Raising a lower bound one three-body moment at a time: 4 electrons in 4 orbitals of 1,3,5-triazine

1,3,5-triazine (C₃H₃N₃, SMILES c1ncncn1, with its heavy atoms numbered from the left). Bond lengths in Å: C1–N2, N2–C3, C3–N4, N4–C5, C5–N6 1.32. We keep 4 electrons in 4 delocalized RHF/6-31G orbitals, named by their main parts, and freeze the other 38. Filled in the mean field: 1 = π(C1–N2–C3) + π(C3–N4–C5), 2 = π(C1–N2–C3) − π(C3–N4–C5). Empty: 3 = π*(N2–C3–N4) − π*(N4–C5–N6), 4 = π*(N2–C3–N4) + π*(N4–C5–N6).

Let a_p and b_p remove an up and a down electron from orbital p, and E_pq = a_p†a_q + b_p†b_q. Then H = Σ h_pq E_pq + ½ Σ (pq|rs) (E_pq E_rs − δ_qr E_ps) is defined by these rounded integrals, with h_pq = h_qp and (pq|rs) = (qp|rs) = (rs|pq). Any others are set to zero. That can drop small repulsion integrals. With that and the rounding, this H is only a model of the active space. Energies are in millihartree.
h11 = −1551, h22 = −1386, h33 = −1048, h44 = −1008, h13 = 34, h14 = −25, h23 = −56, h24 = 56, h34 = −114
(11|11) = 399, (11|22) = 339, (11|33) = 335, (11|44) = 373, (22|22) = 354, (22|33) = 316, (22|44) = 347, (33|33) = 373, (33|44) = 348, (44|44) = 449
(12|12) = 101, (13|13) = 61, (14|14) = 68, (23|23) = 60, (24|24) = 70, (34|34) = 99
(11|13) = −29, (11|14) = 3, (11|23) = 35, (11|24) = −35, (11|34) = 69, (22|13) = 25, (22|14) = 38, (22|23) = 15, (22|24) = −15, (22|34) = 3, (33|12) = 8, (33|13) = −3, (33|14) = −24, (33|23) = −3, (33|24) = 23, (44|12) = −80, (44|13) = −30, (44|14) = 31, (44|23) = −30, (44|24) = −59
(12|13) = 29, (12|14) = −29, (12|23) = 56, (12|24) = 54, (12|34) = 36, (13|14) = 31, (13|23) = 9, (13|24) = 27, (13|34) = −39, (14|23) = 4, (14|24) = −40, (14|34) = −21, (23|34) = 56, (24|34) = −21

E₀ is the lowest energy of this finite-basis H for N↑ = 2 up and N↓ = 2 down electrons. Write u_p = a_p†a_p and d_p = b_p†b_p for the occupations. ⟨H⟩ is linear in the moments, the expectation values of normal-ordered products, which make up the reduced density matrices (RDMs). As H is real, we can take the state to be real, so that a product and its adjoint have the same moment. We also average every state over exchanging up and down, so that ⟨d1⟩ = ⟨u1⟩ and so on. Minimizing ⟨H⟩ over all values of the moments that meet a chosen set of necessary conditions is a semidefinite program, and gives a lower bound (the variational 2-RDM method, or bootstrap).

The N-representability conditions that we impose are:
- Sum rules: ⟨(N↑ − 2)X⟩ = ⟨(N↓ − 2)X⟩ = 0, where X is 1, a_p†a_q or b_p†b_q.
- Products of occupations have the moments of some probability distribution over determinants. Any other moment has the box bounds ±0.5.
- The square O†O has ⟨O†O⟩ ≥ 0 for every real combination O of the operators in a chosen basis, so that their moment matrix ⟨A†B⟩ is positive semidefinite. It has a block for each way of changing N↑ and N↓, up to exchanging them: a†a (with b†b and 1), a†b, aa, ba, a†a†, a†b†, a and a†. Complete blocks give the P (pair), Q (hole pair) and G (particle–hole) conditions.

This H is small enough to diagonalize, so we do that first. To make a trial state, we take the main kets of the exact lowest state, and optimize and round their amplitudes. This trial state, which we don't normalize, gives an upper bound. In its kets, pq creates the singlet pair a_p†b_q† + a_q†b_p†, and pp creates a_p†b_p†.
ψ = 200|11 22⟩ − 13|11 33⟩ − 13|11 44⟩ − 12|22 33⟩ − 12|22 44⟩ − 9|12 44⟩ − 8|22 34⟩ − 6|13 24⟩ − 5|11 23⟩ + 5|12 33⟩ + 3|33 44⟩ + 2|11 34⟩ + |23 44⟩
Its energy is U ≈ −3992.630, and its correlation energy, counted from its first ket, is 26. The orbitals hold 1.97, 1.97, 0.03 and 0.03 electrons. By the gap we mean U minus the lower bound, and by a gain or loss a rise or fall of the lower bound.

Let T be a product that moves one or two electrons, and let Π project on a pattern of occupations of some spin orbitals that T leaves alone, its spectators. The Cauchy–Schwarz inequality gives |⟨ΠT⟩| ≤ √(⟨ΠT†T⟩⟨ΠTT†⟩), which is the condition from a 2×2 moment matrix. For T = a1†a2, say, T†T = u2(1 − u1) and TT† = u1(1 − u2). So the right side has the probabilities of the determinants that ΠT acts on and leads to, and our distribution gives both. With one spectator for a T that moves two electrons, or two for a T that moves one, the left sides for all the patterns share a single new three-body moment z: the average of T times the spectators' occupations. Each confines z to an interval, and if the intervals don't meet, the minimizer is ruled out.

We start with these operators in the basis:
Complete blocks: aa, ba, a†a†, a†b†
The bound is then −4017.60.

At each step we add one three-body moment with its inequalities. A candidate's conflict is the highest lower end of its intervals minus the lowest upper end, which is never positive in a true state. We work it out for every new moment whose patterns can all occur. Where it is positive, we shortlist the moments with the largest conflicts, the best by a cheap score that uses ψ, and a few at random. We try each candidate by solving again, and keep the best. Those that we show or work through are picked afterwards: the winner, and a random sample of the others. Choices are made before rounding, and ties or very near ties are broken arbitrarily. Gains, losses and computed bounds follow from the rounded gaps, so a very small gain or loss shows as zero. Moments, matrix entries, weights and other diagnostics are each rounded from unrounded values, so they can disagree in the last digits, or show as zero when small. Numbers are computed in floating point unless they are called proved. Proved bounds are rounded outwards, and the windows between them come from the printed numbers, as do percentages. By the minimizer we mean the optimal moments, taken near their analytic centre if they aren't unique.

Step 1. The gap is 24.97. We try 14 candidates, and show 9.
The off-diagonal moments that lower the minimizer's energy most, relative to ψ, are ⟨a1†a2†a4a3⟩ = −0.16 (−0.03 in ψ; coefficient 92 in ⟨H⟩, counting every term with this moment), ⟨a1†b2†b4a3⟩ = −0.13 (−0.03 in ψ; coefficient 108 in ⟨H⟩), ⟨a2†b2†b3a3⟩ = −0.12 (−0.06 in ψ; coefficient 120 in ⟨H⟩) and ⟨a2†b2†b4a4⟩ = −0.097 (−0.064 in ψ; coefficient 140 in ⟨H⟩).
The minimizer's likeliest determinants, leaving out mirror images, have these probabilities (and in ψ): u1u2d1d2 0.97 (0.97), u3u4d3d4 0.026 (0.0002), u1u2d1d3 0.0018 (0.0006), u1u2d3d4 0.0016 (0.0009), u1u3d2d3 0.0003 (0.0006).
(a) Take T = a1†b1†b3a3 and z = ⟨u2T⟩. The minimizer has ⟨T⟩ = −0.097 (−0.06 in ψ; coefficient 122 in ⟨H⟩).
For u2 = 1, |z| ≤ √(0 × 0.97) = 0.000.
For u2 = 0, |⟨T⟩ − z| ≤ √(0.026 × 0) = 0.000, so −0.097 ≤ z ≤ −0.097.
The conflict is 0.097, and adding z gains 1.72.
(b) Take T = a1†b2†b4a3 and z = ⟨u4T⟩. The minimizer has ⟨T⟩ = −0.127 (−0.03 in ψ; coefficient 108 in ⟨H⟩).
For u4 = 1, |z| ≤ √(0.026 × 0) = 0.000.
For u4 = 0, |⟨T⟩ − z| ≤ √(0 × 0.97) = 0.000, so −0.127 ≤ z ≤ −0.127.
The conflict is 0.127, and adding z gains 5.86.
Other candidates:
T | spectators | conflict | gain
a1†a2†a4a3 | d3 | 0.11 | 6.70
a1†a2†a4a3 | d4 | 0.12 | 7.94
a1†b2†b4a3 | u2 | 0.13 | 5.86
a1†b2†b4a3 | d1 | 0.11 | 5.40
a1†b2†b4a3 | d3 | 0.11 | 5.40
a2†b2†b3a3 | u4 | 0.10 | 2.38
a2†b4†b3a4 | u3 | 0.0013 | 0.12
We keep T = a1†a2†a4a3 with spectator d4.

Step 2. The gap is 17.03. We try 15 candidates, and show 10.
(a) Take T = a1†b2†b4a3 and z = ⟨d1T⟩. The minimizer has ⟨T⟩ = −0.111 (−0.03 in ψ; coefficient 108 in ⟨H⟩).
For d1 = 1, |z| ≤ √(0 × 0.97) = 0.000.
For d1 = 0, |⟨T⟩ − z| ≤ √(0.016 × 0) = 0.000, so −0.111 ≤ z ≤ −0.111.
The conflict is 0.111, and adding z gains 1.89.
(b) Take T = a1†b2†b4a4 and z = ⟨u2T⟩. The minimizer has ⟨T⟩ = 0.059 (0.044 in ψ; coefficient −160 in ⟨H⟩).
For u2 = 1, |z| ≤ √(0 × 0.97) = 0.000.
For u2 = 0, |⟨T⟩ − z| ≤ √(0.014 × 0) = 0.000, so 0.059 ≤ z ≤ 0.059.
The conflict is 0.059, and adding z gains 0.27.
Other candidates:
T | spectators | conflict | gain
a1†b1†b4a4 | u3 | 0.025 | 0.13
a1†b2†b3a2 | d4 | 0.0021 | 0.14
a1†b2†b4a3 | u2 | 0.065 | 1.63
a1†b2†b4a3 | d3 | 0.11 | 1.89
a1†b2†b4a4 | d1 | 0.059 | 0.27
a1†b2†b4a4 | d3 | 0.059 | 0.27
a2†b2†b3a3 | u1 | 0.061 | 1.21
a2†b2†b3a3 | u4 | 0.061 | 1.21
We keep T = a1†b2†b4a3 with spectator d1.

Step 3. The gap is 15.14. We try 17 candidates, and show 7.
Off the diagonal, the energy is lowered most by ⟨a2†b2†b3a3⟩ = −0.12 (−0.06 in ψ; coefficient 120 in ⟨H⟩), ⟨a1†b2†b4a3⟩ = −0.08 (−0.03 in ψ; coefficient 108 in ⟨H⟩), ⟨a1†a2†a4a3⟩ = −0.09 (−0.03 in ψ; coefficient 92 in ⟨H⟩) and ⟨a1†a3⟩ = −0.025 (0.000 in ψ; coefficient 136 in ⟨H⟩).
(a) Take T = a2†a4 and z = ⟨u1d2T⟩. The minimizer has ⟨T⟩ = 0.025 (0.000 in ψ; coefficient 224 in ⟨H⟩), ⟨u1T⟩ = 0.017 (0.000 in ψ; coefficient −24 in ⟨H⟩) and ⟨d2T⟩ = 0.029 (0.000 in ψ; coefficient −60 in ⟨H⟩).
For u1 = 1 and d2 = 1, |z| ≤ √(0 × 0.96) = 0.000.
For u1 = 1 and d2 = 0, |⟨u1T⟩ − z| ≤ √(0.0068 × 0.00025) = 0.001, so 0.016 ≤ z ≤ 0.018.
For u1 = 0 and d2 = 1, |⟨d2T⟩ − z| ≤ √(0.0069 × 0.000061) = 0.001, so 0.028 ≤ z ≤ 0.030.
For u1 = 0 and d2 = 0, |⟨T⟩ − ⟨u1T⟩ − ⟨d2T⟩ + z| ≤ √(0.0087 × 0.0067) = 0.008, so 0.013 ≤ z ≤ 0.029.
The conflict is 0.028, and adding z gains 0.85.
(b) Take T = a1†b2†b3a4 and z = ⟨u3T⟩. The minimizer has ⟨T⟩ = 0.046 (0.00 in ψ; coefficient 16 in ⟨H⟩).
For u3 = 1, |z| ≤ √(0.0020 × 0) = 0.000.
For u3 = 0, |⟨T⟩ − z| ≤ √(0 × 0.96) = 0.000, so 0.046 ≤ z ≤ 0.046.
The conflict is 0.046, and adding z gains 0.25.
Other candidates:
T | spectators | conflict | gain
a2†a3 | u1, d3 | 0.038 | 0.34
a1†a2†a4a3 | d2 | 0.0065 | 0.06
a1†b2†b3a4 | u2 | 0.046 | 0.25
a1†b2†b4a4 | u2 | 0.060 | 0.71
a1†b2†b4a4 | u3 | 0.060 | 0.71
We keep T = a2†a4 with spectators u1 and d2.

Step 4. The gap is 14.29. We try 15 candidates, and show 10.
The minimizer's likeliest determinants, leaving out mirror images, have these probabilities (and in ψ): u1u2d1d2 0.96 (0.97), u1u4d3d4 0.0062 (0.0000), u2u4d2d4 0.0053 (0.0035), u2u3d3d4 0.0053 (0.0000), u1u3d1d3 0.0050 (0.0041), u1u2d3d4 0.0017 (0.0009), u2u3d2d3 0.0016 (0.0035).
(a) Take T = a3†a4 and z = ⟨d1d2T⟩. The minimizer has ⟨T⟩ = 0.0003 (0.0028 in ψ; coefficient −456 in ⟨H⟩), ⟨d1T⟩ = −0.0096 (−0.003 in ψ; coefficient 276 in ⟨H⟩) and ⟨d2T⟩ = 0.0063 (0.0054 in ψ; coefficient 12 in ⟨H⟩).
For d1 = 1 and d2 = 1, |z| ≤ √(0 × 0.000015) = 0.0000.
For d1 = 1 and d2 = 0, |⟨d1T⟩ − z| ≤ √(0 × 0.0051) = 0.0000, so −0.0096 ≤ z ≤ −0.0096.
For d1 = 0 and d2 = 1, |⟨d2T⟩ − z| ≤ √(0.0054 × 0.00163) = 0.0030, so 0.0033 ≤ z ≤ 0.0093.
For d1 = 0 and d2 = 0, |⟨T⟩ − ⟨d1T⟩ − ⟨d2T⟩ + z| ≤ √(0.00620 × 0.0066) = 0.0064, so −0.0100 ≤ z ≤ 0.0028.
The conflict is 0.0129, and adding z gains 0.82.
(b) Take T = a1†b1†b4a3 and z = ⟨d2T⟩. The minimizer has ⟨T⟩ = −0.056 (−0.039 in ψ; coefficient 124 in ⟨H⟩).
For d2 = 1, |z| ≤ √(0 × 0.96) = 0.000.
For d2 = 0, |⟨T⟩ − z| ≤ √(0.0062 × 0) = 0.000, so −0.056 ≤ z ≤ −0.056.
The conflict is 0.056, and adding z gains 0.46.
Other candidates:
T | spectators | conflict | gain
a1†a3 | u4, d4 | 0.0012 | 0.02
a2†a3 | u4, d3 | 0.037 | 0.05
a1†a3†a4a2 | d4 | 0.0027 | 0.16
a1†b1†b4a3 | d3 | 0.056 | 0.46
a1†b2†b3a4 | u2 | 0.037 | 0.12
a1†b2†b4a4 | u3 | 0.057 | 0.51
a2†b2†b3a3 | u1 | 0.029 | 0.43
a2†b2†b3a3 | u4 | 0.029 | 0.43
We keep T = a3†a4 with spectators d1 and d2.

Step 5. The gap is 13.47. We try 15 candidates, and show 11.
Off the diagonal, the energy is lowered most by ⟨a1†a2†a4a3⟩ = −0.08 (−0.03 in ψ; coefficient 92 in ⟨H⟩), ⟨a2†b2†b3a3⟩ = −0.11 (−0.06 in ψ; coefficient 120 in ⟨H⟩), ⟨a1†b2†b4a3⟩ = −0.07 (−0.03 in ψ; coefficient 108 in ⟨H⟩) and ⟨a1†b1†b3a3⟩ = −0.086 (−0.059 in ψ; coefficient 122 in ⟨H⟩).
(a) Take T = a1†a2 and z = ⟨u4d2T⟩. The minimizer has ⟨T⟩ = −0.0016 (0.0016 in ψ; coefficient 0 in ⟨H⟩), ⟨u4T⟩ = 0.0049 (0.0043 in ψ; coefficient −160 in ⟨H⟩) and ⟨d2T⟩ = −0.0055 (0.000 in ψ; coefficient 0 in ⟨H⟩).
For u4 = 1 and d2 = 1, |z| ≤ √(0.0047 × 0.000026) = 0.0003.
For u4 = 1 and d2 = 0, |⟨u4T⟩ − z| ≤ √(0 × 0.0075) = 0.0000, so 0.0049 ≤ z ≤ 0.0049.
For u4 = 0 and d2 = 1, |⟨d2T⟩ − z| ≤ √(0.0017 × 0) = 0.0000, so −0.0055 ≤ z ≤ −0.0055.
For u4 = 0 and d2 = 0, |⟨T⟩ − ⟨u4T⟩ − ⟨d2T⟩ + z| ≤ √(0.00590 × 0.0064) = 0.0061, so −0.0051 ≤ z ≤ 0.0071.
The conflict is 0.0104, and adding z gains 1.07.
(b) Take T = a2†b3†b2a4 and z = ⟨d4T⟩. The minimizer has ⟨T⟩ = −0.0073 (0.002 in ψ; coefficient 0 in ⟨H⟩).
For d4 = 1, |z| ≤ √(0 × 0.0069) = 0.0000.
For d4 = 0, |⟨T⟩ − z| ≤ √(0.0010 × 0) = 0.0000, so −0.0073 ≤ z ≤ −0.0073.
The conflict is 0.0073, and adding z gains 0.36.
Other candidates:
T | spectators | conflict | gain
a2†a3 | u1, d2 | 0.038 | 0.08
a2†a3 | u1, d3 | 0.040 | 0.15
a1†b1†b4a3 | d2 | 0.054 | 0.48
a1†b2†b3a3 | d1 | 0.029 | 0.02
a1†b2†b3a3 | d4 | 0.029 | 0.02
a1†b2†b4a4 | u2 | 0.060 | 0.64
a2†b2†b3a3 | u1 | 0.025 | 0.34
a2†b2†b3a3 | u4 | 0.025 | 0.34
a1†b3†b2a3 | u2 | 0.0033 | 0.13
We keep T = a1†a2 with spectators u4 and d2.

Step 6. The gap is 12.40. We try 15 candidates, and show 6.
(a) Take T = a1†b2†b3a4 and z = ⟨d4T⟩. The minimizer has ⟨T⟩ = 0.048 (0.00 in ψ; coefficient 16 in ⟨H⟩).
For d4 = 1, |z| ≤ √(0.0027 × 0) = 0.000.
For d4 = 0, |⟨T⟩ − z| ≤ √(0 × 0.96) = 0.000, so 0.048 ≤ z ≤ 0.048.
The conflict is 0.048, and adding z gains 0.15.
(b) Take T = a2†b2†b3a3 and z = ⟨u1T⟩. The minimizer has ⟨T⟩ = −0.109 (−0.06 in ψ; coefficient 120 in ⟨H⟩).
For u1 = 1, |z| ≤ √(0.00427 × 0.96) = 0.064.
For u1 = 0, |⟨T⟩ − z| ≤ √(0.0025 × 0.0015) = 0.002, so −0.111 ≤ z ≤ −0.107.
The conflict is 0.043, and adding z gains 0.81.
Other candidates:
T | spectators | conflict | gain
a1†b1†b4a4 | u2 | 0.031 | 0.24
a1†b2†b3a4 | d1 | 0.048 | 0.15
a2†b2†b3a3 | u4 | 0.043 | 0.81
a3†b3†b4a4 | u2 | 0.0042 | 0.21
We keep T = a2†b2†b3a3 with spectator u1.

Step 7. The gap is 11.59. We try 15 candidates, and show 7.
Off the diagonal, the energy is lowered most by ⟨a1†a2†a4a3⟩ = −0.07 (−0.03 in ψ; coefficient 92 in ⟨H⟩), ⟨a1†b2†b4a3⟩ = −0.07 (−0.03 in ψ; coefficient 108 in ⟨H⟩), ⟨a2†b2†b3a3⟩ = −0.092 (−0.064 in ψ; coefficient 120 in ⟨H⟩) and ⟨d1a2†a3⟩ = −0.043 (−0.023 in ψ; coefficient 140 in ⟨H⟩).
The minimizer's likeliest determinants, leaving out mirror images, have these probabilities (and in ψ): u1u2d1d2 0.96 (0.97), u1u3d1d3 0.0081 (0.0041), u2u3d3d4 0.0044 (0.0000), u1u4d3d4 0.0043 (0.0000), u2u4d3d4 0.0030 (0.0000), u2u4d2d4 0.0023 (0.0035), u1u4d1d4 0.0016 (0.0041).
(a) Take T = a2†a3 and z = ⟨u4d3T⟩. The minimizer has ⟨T⟩ = −0.043 (−0.023 in ψ; coefficient −224 in ⟨H⟩), ⟨u4T⟩ = −0.005 (0.000 in ψ; coefficient −36 in ⟨H⟩) and ⟨d3T⟩ = 0.005 (0.002 in ψ; coefficient −12 in ⟨H⟩).
For u4 = 1 and d3 = 1, |z| ≤ √(0.0049 × 0.0030) = 0.004.
For u4 = 1 and d3 = 0, |⟨u4T⟩ − z| ≤ √(0.0077 × 0.0027) = 0.005, so −0.010 ≤ z ≤ 0.000.
For u4 = 0 and d3 = 1, |⟨d3T⟩ − z| ≤ √(0.0086 × 0.00073) = 0.003, so 0.002 ≤ z ≤ 0.008.
For u4 = 0 and d3 = 0, |⟨T⟩ − ⟨u4T⟩ − ⟨d3T⟩ + z| ≤ √(0.00035 × 0.96) = 0.018, so 0.025 ≤ z ≤ 0.061.
The conflict is 0.025, and adding z gains 0.18.
(b) Take T = a1†b2†b3a3 and z = ⟨d1T⟩. The minimizer has ⟨T⟩ = −0.0373 (−0.025 in ψ; coefficient 36 in ⟨H⟩).
For d1 = 1, |z| ≤ √(0.000467 × 0.960) = 0.0212.
For d1 = 0, |⟨T⟩ − z| ≤ √(0.0044 × 0.00034) = 0.0012, so −0.0385 ≤ z ≤ −0.0361.
The conflict is 0.0149, and adding z gains 0.03.
Other candidates:
T | spectators | conflict | gain
a2†a3 | u4, d2 | 0.025 | 0.13
a2†a3 | d1, d2 | 0.019 | 0.08
a2†a4 | u1, d4 | 0.0078 | 0.12
a2†a4 | u3, d4 | 0.0078 | 0.12
a1†b3†b4a3 | u2 | 0.0078 | 0.51
We keep T = a1†b3†b4a3 with spectator u2.

Step 8. The gap is 11.08. We try 14 candidates, and show 10.
(a) Take T = a1†b1†b3a3 and z = ⟨u4T⟩. The minimizer has ⟨T⟩ = −0.0833 (−0.059 in ψ; coefficient 122 in ⟨H⟩).
For u4 = 1, |z| ≤ √(0.0043 × 0.00206) = 0.0030.
For u4 = 0, |⟨T⟩ − z| ≤ √(0.005125 × 0.961) = 0.0702, so −0.1535 ≤ z ≤ −0.0131.
The conflict is 0.0101, and adding z gains 0.12.
(b) Take T = a1†b4†b3a4 and z = ⟨d1T⟩. The minimizer has ⟨T⟩ = 0.0042 (0.000 in ψ; coefficient −84 in ⟨H⟩).
For d1 = 1, |z| ≤ √(0.00034 × 0.000017) = 0.0001.
For d1 = 0, |⟨T⟩ − z| ≤ √(0.0043 × 0) = 0.0000, so 0.0042 ≤ z ≤ 0.0042.
The conflict is 0.0041, and adding z gains 0.21.
Other candidates:
T | spectators | conflict | gain
a2†a3 | u1, d2 | 0.019 | 0.09
a2†a3 | u1, d3 | 0.019 | 0.08
a2†a3 | u4, d3 | 0.019 | 0.08
a2†a3 | d1, d2 | 0.015 | 0.05
a1†b1†b3a3 | u2 | 0.010 | 0.12
a1†b2†b3a3 | d1 | 0.014 | 0.03
a1†b2†b3a4 | d4 | 0.022 | 0.07
a2†b3†b2a4 | d4 | 0.0021 | 0.04
We keep T = a1†b4†b3a4 with spectator d1.

Step 9. The gap is 10.87. We try 15 candidates, and show 9.
Off the diagonal, the energy is lowered most by ⟨a1†b2†b4a3⟩ = −0.07 (−0.03 in ψ; coefficient 108 in ⟨H⟩), ⟨a1†a2†a4a3⟩ = −0.07 (−0.03 in ψ; coefficient 92 in ⟨H⟩), ⟨a2†b2†b3a3⟩ = −0.090 (−0.064 in ψ; coefficient 120 in ⟨H⟩) and ⟨a1†b1†b3a3⟩ = −0.081 (−0.059 in ψ; coefficient 122 in ⟨H⟩).
(a) Take T = a3†a4 and z = ⟨d1d4T⟩. The minimizer has ⟨T⟩ = −0.0002 (0.0028 in ψ; coefficient −456 in ⟨H⟩), ⟨d1T⟩ = −0.0046 (−0.0026 in ψ; coefficient 276 in ⟨H⟩) and ⟨d4T⟩ = −0.0004 (0.0004 in ψ; coefficient 0 in ⟨H⟩).
For d1 = 1 and d4 = 1, |z| ≤ √(0.0021 × 0.00063) = 0.0012.
For d1 = 1 and d4 = 0, |⟨d1T⟩ − z| ≤ √(0.00015 × 0.0087) = 0.0011, so −0.0057 ≤ z ≤ −0.0035.
For d1 = 0 and d4 = 1, |⟨d4T⟩ − z| ≤ √(0.0093 × 0.00455) = 0.0065, so −0.0069 ≤ z ≤ 0.0061.
For d1 = 0 and d4 = 0, |⟨T⟩ − ⟨d1T⟩ − ⟨d4T⟩ + z| ≤ √(0.00063 × 0.00077) = 0.0007, so −0.0055 ≤ z ≤ −0.0041.
The conflict is 0.0029, and adding z gains 0.32.
(b) Take T = a1†b2†b3a4 and z = ⟨d4T⟩. The minimizer has ⟨T⟩ = 0.039 (0.00 in ψ; coefficient 16 in ⟨H⟩).
For d4 = 1, |z| ≤ √(0.0030 × 0.00015) = 0.001.
For d4 = 0, |⟨T⟩ − z| ≤ √(0.00016 × 0.96) = 0.012, so 0.027 ≤ z ≤ 0.051.
The conflict is 0.026, and adding z gains 0.07.
Other candidates:
T | spectators | conflict | gain
a2†a3 | u4, d2 | 0.016 | 0.07
a2†a3 | u4, d3 | 0.014 | 0.04
a2†a3 | d1, d2 | 0.017 | 0.06
a2†a4 | d3, d4 | 0.00094 | 0.00
a1†b1†b3a3 | u2 | 0.0081 | 0.06
a1†b1†b3a3 | u4 | 0.0081 | 0.06
a1†b2†b3a3 | d4 | 0.018 | 0.02
We keep T = a3†a4 with spectators d1 and d4.

With 9 three-body moments, the bound is −4003.18 and the gap is 10.55. We stop here, because our limited search finds no candidate that gains much, though a wider one might. This is what each of the earlier moments is now worth:
T | spectators | gain when added | loss if removed now
a1†a2†a4a3 | d4 | 7.94 | 5.55
a1†b2†b4a3 | d1 | 1.89 | 1.78
a2†a4 | u1, d2 | 0.85 | 0.10
a3†a4 | d1, d2 | 0.82 | 0.00
a1†a2 | u4, d2 | 1.07 | 1.16
a2†b2†b3a3 | u1 | 0.81 | 1.02
a1†b3†b4a3 | u2 | 0.51 | 0.44
a1†b4†b3a4 | d1 | 0.21 | 0.13
Adding all the 231 other such moments whose patterns can all occur would leave a gap of 8.21.
For comparison, complete P, Q and G conditions with our distribution over determinants but none of these inequalities would leave a gap of 2.313. Adding the T1 and T2 conditions as well, ⟨O†O + OO†⟩ ≥ 0 for every cubic O, would leave 0.379.

The sum-of-squares certificate for the conditions that we chose, rounded to rational numbers and verified in exact arithmetic, proves E₀ ≥ −4003.18.

With the trial state, we have proved −4003.18 ≤ E₀ ≤ −3992.63, a window of 10.55, or 41% of ψ's correlation energy. Our earlier diagonalization gave E₀ ≈ −3993.01, so the lower bound is off by 10.17 and the upper by 0.38.